Grand potential of free fermions on the dual martini lattice with two types of bond at T = 1/2

The infinite dual martini lattice has sites A and B in each cell (r₁,r₂). With a bare letter meaning cell 0, the bonds of type 1 are the translates of A–A(1,0), A–A(0,1) and A–A(1,−1); those of type 2 are the translates of A–B, A–B(−1,0) and A–B(0,−1). Spinless fermions hop with the one-particle matrix h, whose elements are −1 on type 1 and −2 on type 2, at zero chemical potential. With Boltzmann's constant 1, bound W = −T ln 2 − Ω, where Ω is the grand potential per site.

Bounds are rounded outwards (lower ones down, upper ones up), and the gaps between them come from the printed numbers.

Over h's eigenvalues ε, Ω = ⟨ε⟩/2 − T⟨ln 2cosh(ε/2T)⟩. So W is the mean of g(x) = (1/2) ln cosh(√x) over the spectrum of x = h². As a sum of T ln(1 + x/ν²) over Matsubara frequencies ν, g has derivatives of alternating sign. The absolute entries of h map the site weights (3, 2) to (30, 18), at most 10 times as much, so x ≤ 100.

Summing the squares in a row of hᵏ gives the diagonal of h²ᵏ.
At A, h²: 3×2² + 6×1² = 18; h⁴: 18² + 6×6² + 6×4² + 12×2² + 6×1² = 690; h⁶: 4×60² + 6×55² + 3×28² + 6×22² + 6×18² + 6×14² + 6×6² + 3×4² + 12×3² + 6×2² + 6×1² = 41328.
At B, h²: 3×2² = 12; h⁴: 12² + 12×4² + 6×2² = 360; h⁶: 3×60² + 3×28² + 24² + 6×20² + 6×18² + 6×8² + 6×6² + 9×4² + 6×2² = 18840; h⁸: 360² + 3×340² + 3×264² + 6×212² + 6×182² + 6×80² + 6×78² + 3×56² + 6×52² + 6×36² + 15×12² + 6×8² + 6×6² + 6×4² + 6×2² = 1265088.

For k = 0, 1, …, the moments mₖ = ⟨xᵏ⟩ begin 1, 15, 525, 30084, 2099661, 158632650, 12500464152, 1012598581632. The means of (100 − x)xᵏ begin 85, 975, 22416, 908739, 51333450, 3362800848.

A Gauss, Radau or Lobatto rule replaces the spectrum by a few weighted nodes with the same moments up to order K, fixing none, one or both ends of x's range as nodes. The others are the roots of a polynomial that is orthogonal under the weight which vanishes at those ends. The rule integrates a Hermite interpolant of g, whose remainder has one sign, so rules with a node at 0 give lower bounds and the others upper bounds.
K = 1: Lobatto gives (17/20) g(0) + (3/20) g(100), so W ≥ 0.698.
   Gauss gives g(15), so W ≤ 1.591.
K = 2: Radau gives (4/7) g(0) + (3/7) g(35), so W ≥ 1.119.
   Radau gives (289/301) g(195/17) + (12/301) g(100) ≈ 1.294 + 0.186, so W ≤ 1.480.
K = 3: Lobatto gives 0.4259 g(0) + 0.5507 g(7472/325) + 0.02339 g(100) ≈ 0 + 1.129 + 0.109, so W ≥ 1.238.
   Gauss, from the roots of 100x² − 7403x + 58545, gives 0.8930 g(9.003) + 0.10704 g(65.027) ≈ 1.0313 + 0.3945, so W ≤ 1.426.
K = 4: Radau, from the roots of 19515x² − 1744535x + 21919441, gives 0.2736 g(0) + 0.6585 g(15.12) + 0.06787 g(74.27) ≈ 0 + 1.052 + 0.269, so W ≥ 1.321.
   Radau, from the roots of 318245x² − 18462405x + 127847823, gives 0.84866 g(8.0386) + 0.13905 g(49.975) + 0.01229 g(100) ≈ 0.9104 + 0.4433 + 0.0572, so W ≤ 1.411.

Gaps are relative to the last row's midpoint, W ≈ 1.37, and some odd K are skipped.
K | W ≥ | W ≤ | gap/W
5 | 1.341 | 1.396 | 4.0%
6 | 1.354 | 1.389 | 2.6%
7 | 1.358 | 1.380 | 1.6%
8 | 1.361 | 1.376 | 1.1%
10 | 1.3653 | 1.3713 | 0.44%
12 | 1.3674 | 1.3700 | 0.19%
14 | 1.3682 | 1.3694 | 0.088%
16 | 1.36856 | 1.36910 | 0.039%
18 | 1.36869 | 1.36895 | 0.019%
20 | 1.36876 | 1.36889 | 0.0095%
These rules and 20 exact moments took 0.2 s. The high-temperature series begins 15/4 − 175/8 + 5014/15 − 11898079/1680 ≈ −6766, with growing terms. At K = 8, knowing only x ≤ 200 gives W ≤ 1.378, and having no ceiling W ≤ 1.380, which multiply the gap by 1.1 and 1.3.

The derivatives of ½√x tanh(√x/2T) and of √x alternate too. At K = 20, the first gives the energy −1.67393 ≤ ⟨H − μN⟩ ≤ −1.67309 per site, hence for the entropy s = (⟨H − μN⟩ − Ω)/T, 0.0828 ≤ s ≤ 0.0848. The second gives −1.701 ≤ Ω ≤ −1.689 at T = 0.